Barta's bound for the XXZ model on a ring of 10

For 10 spins 1/2, H = Σ (SᵢˣSⱼˣ + SᵢʸSⱼʸ + 2 SᵢᶻSⱼᶻ) over 10 bonds: 1–2, 1–10, 2–3, 3–4, 4–5, 5–6, 6–7, 7–8, 8–9, 9–10. Bound the lowest energy E with total Sᶻ = 0, and the step from E to the lowest energy with Sᶻ = 1.

Bounds are rounded outwards (lower ones down, upper ones up) unless marked “about”, and the stars' minima are rounded down. Errors and the step's range come from the printed bounds.

Rotating the sublattice {1,3,5,7,9} by π about z (Marshall) makes every exchange element −1/2, so E ≥ min Hψ/ψ for any ψ > 0 on the 252 configurations with 5 spins down. If a counts antiparallel bonds, ψ = 1 has Hψ/ψ = 5 − 1.5a. As a is at most 10 and averages 10×2×5×5/(10×9) = 50/9, −10 ≤ E ≤ −3.333.

Take ψ = tᵃ with t = 1.73. Exchanging an antiparallel bond's spins adds −½t^(the change in a) to the diagonal energy. The worst configuration at each a:
a | configurations | down spins of the worst | Hψ/ψ
10 | 2 | {1,3,5,7,9} | −5 − ½(10t⁻²) ≥ −6.671
8 | 40 | {1,2,4,6,8} | −3 − ½(t² + 2 + 5t⁻²) ≥ −6.332
6 | 120 | {1,2,5,6,8} | −1 − ½(3t² + 2 + t⁻²) ≥ −6.657
4 | 80 | {1,2,3,6,7} | 1 − ½(4t²) ≥ −4.986
2 | 10 | {1…5} | 3 − ½(2t²) ≥ 0.007
So E ≥ −6.671. Raising t worsens the row a = 6, and lowering it a = 10. Numerically, those values of a hold 6.6% and 51% of the true state's weight.

For comparison, a star of d bonds with Sᶻ = m has its lowest level at −Δ/4 − ½√((d+1)²/4 + (Δ² − 1)m²) if |m| ≤ (d − 1)/2, where Δ = 2 is the zz coupling. Its polarized states, at Δd/4, lie higher. H is the sum of the stars of 2 bonds around {1,3,5,7,9}, with the minima −0.5 − ½√(1.5² + 3×0.5²), so E ≥ −5×1.367 = −6.835.

The eigenvector certifies −6.24459 ≤ E ≤ −6.24458. Barta's and Rayleigh's bounds, each optimized, with parameters counted after symmetry and errors relative to that upper end:
  tᵃ (1 parameter): −6.667 (6.8%) and −6.110 (2.2%)
  + pairs at distance 2 (2 parameters): −6.651 (6.5%) and −6.132 (1.8%)
  + all pairs (4 parameters): −6.328 (1.3%) and −6.2368 (0.12%)
Rayleigh's best t is about 2.136, and at its unrounded value Barta's bound is about −9.0.

With 4 spins down, such functions give [−5.374, −5.3304]. So by them alone the step lies between −5.374 + 6.2368 = 0.8628 and −5.3304 + 6.328 = 0.9976. That sector's eigenvector certifies [−5.33149, −5.33148], and the two eigenvectors narrow the difference to [0.91309, 0.91311].